Temple's bound for He₃H₂⁷⁺ as an uneven chain

Nuclei 1–5, of charges 2, 1, 2, 1, 2, are fixed on the z axis at 0, 2.25, 3.75, 5.25 and 7.5. An electron in ℝ³, at distances r₁, …, r₅ from them, has H = −½Δ − 2/r₁ − 1/r₂ − 2/r₃ − 1/r₄ − 2/r₅ in atomic units. We enclose its ground energy E from a trial function's mean ⟨H⟩ and variance σ².

Bounds are rounded outwards (lower ones down, upper ones up), and gaps come from the printed numbers. Each basis's ⟨H⟩ and Eckart's numerator are rounded up, and ρ and Eckart's denominator down.

The point group D∞h makes the sites within {1,5} and {2,4} equivalent. The distances, which the sums use unrounded, are
site | to 1 | to 2 | to 3 | to 4 | to 5 | others' charge/distance, summed | ⟨H⟩ in its 1s orbital
1 | 0 | 2.25 | 3.75 | 5.25 | 7.5 | 1.43 | −3.43
2 | 2.25 | 0 | 1.5 | 3 | 5.25 | 2.94 | −3.24
3 | 3.75 | 1.5 | 0 | 1.5 | 3.75 | 2.40 | −4.39

The ground state has no node, so the group leaves it unchanged, and all trial functions below are invariant too. If ρ is at most the next level of that symmetry, then ⟨(H−E)(H−ρ)⟩ ≥ 0, so E ≥ ⟨H⟩ − σ²/(ρ − ⟨H⟩) once ⟨H⟩ < ρ. Birman–Schwinger with N Sturmian shells on each of the 5 sites and a bounded tail certifies these floors under the first three such levels:
N | lowest | second | third | time
2 | −8.02 | −8.01 | −5.60 | 40 ms
4 | −5.46 | −5.15 | −3.52 | 40 ms
6 | −4.77 | −4.23 | −3.08 | 40 ms
8 | −4.56 | −3.86 | −2.89 | 60 ms
12 | −4.47 | −3.60 | −2.78 | 0.1 s
20 | −4.428 | −3.501 | −2.733 | 0.6 s
So take ρ = −3.51.

As a first trial function u, add up
e^(−2rᵢ²) for i = 2,4;
2e^(−0.4r₃²) + 10e^(−2r₃²) + 7e^(−12r₃²).
With T = −½Δ and V = T − H, normalized u has ⟨T⟩ = 2.152, ⟨V⟩ = 6.529, ‖Tu‖² = 16.05, 2⟨Tu,Vu⟩ = 50.44 and ⟨V²⟩ = 57.71. So ⟨H⟩ is in [−4.378, −4.377] and σ² = ‖Hu‖² − ⟨H⟩² ≈ 16.05 − 50.44 + 57.71 − 19.16, from unrounded integrals, is at most 4.16, which gives E ≥ −4.378 − 4.16/0.867 ≥ −9.18.

Now give each site Gaussians with exponents 0.1×2.5ʲ, j = 0–31 for s, 1–10 for p, 1–6 for d and 2–4 for f, and keep their combinations of that symmetry; the interval integrals take 7.0 s. Temple uses the Ritz vector, and Lehmann's bound is Temple's maximized over the basis, which grows in j or in angular momentum, whichever gives the smaller σ². The split is the percentage of σ² within 0.06 of a site, from 0.06 to 0.6, and beyond 0.6 (uncertified).
basis | size | ⟨H⟩ | σ² ≤ | split | Temple | Lehmann | its gap/(−E)
s, j≤3 | 12 | −4.247 | 4.11 | 40/53/7 | −9.83 | −8.19 | 89%
s, j≤6 | 21 | −4.408 | 2.88 | 87/12/1 | −7.62 | −6.51 | 48%
s, j≤10 | 33 | −4.413 | 0.594 | 95/2/3 | −5.08 | −4.97 | 13%
s, j≤15 | 48 | −4.4137 | 0.0864 | 68/14/18 | −4.510 | −4.504 | 2.0%
s, j≤20 | 63 | −4.4137 | 0.0350 | 22/33/45 | −4.453 | −4.448 | 0.78%
sp, j≤20 | 83 | −4.4167 | 0.0151 | 45/20/35 | −4.434 | −4.431 | 0.32%
spd, j≤20 | 101 | −4.41743 | 0.00616 | 97/1/2 | −4.4243 | −4.4241 | 0.15%
spd, j≤25 | 116 | −4.417439 | 0.000790 | 77/10/13 | −4.41831 | −4.41826 | 0.019%
spd, j≤31 | 134 | −4.417439 | 0.000227 | 19/36/45 | −4.41769 | −4.41765 | 0.0048%
spdf, j≤31 | 140 | −4.417442 | 0.000149 | 30/30/40 | −4.41761 | −4.41758 | 0.0031%
In the last row Temple's bound is 0.000149/0.907 ≈ 0.00016 under ⟨H⟩, and beats the Sturmian floor −4.428.

Raising the top exponent from 9.1×10⁶ to 8.9×10⁸ divides σ² by 7.8 and lifts Temple's bound by 0.0060, while the unrounded ⟨H⟩ moves by less than 10⁻⁹. A missing cusp costs variance in proportion to (charge × ψ)² at the site. The best ψ has |ψ| = 0.015 at {1,5}, |ψ| = 0.19 at {2,4} and |ψ| = 1.6 at {3}, which, counting every site, predicts shares of <1%, 1% and 99%; within 0.06 of the sites, the row spd, j≤20 has <1%, 1% and 99%.

Leaving out some of the 140 functions moves the two unrounded bounds as follows:
left out | ⟨H⟩ rises by | Lehmann falls by
j>10 | 2.2×10⁻⁵ | 0.52
exponents up to 0.25 | 0.00016 | 0.00062
p | 0.00028 | 0.0043
d | 0.00054 | 0.0061
f | 2.8×10⁻⁶ | 6.9×10⁻⁵
those on {1,5} | 7.5×10⁻⁵ | 3.6×10⁻⁵
those on {2,4} | 0.0072 | 0.047
those on {3} | 0.31 | 2.6

The second level's floor from N = 4, −5.15, is under E itself and can't serve as ρ. With ρ = −4.23 from N = 6, Temple's last gap would be 0.00079 in place of 0.00016. Lehmann's method with two levels under ρ = −2.74 gives E ≥ −4.41752. Its floor for the second level of this symmetry, with the second Ritz value, puts that level in [−3.47112, −3.47098], which is [0.94632, 0.94654] above E. By Eckart's inequality, at most (⟨H⟩ − E)/(ρ − E) ≤ 7.8×10⁻⁵/0.907 ≤ 8.6×10⁻⁵ of the last Ritz vector's squared norm lies outside the true state. Altogether −4.41752 ≤ E ≤ −4.417442.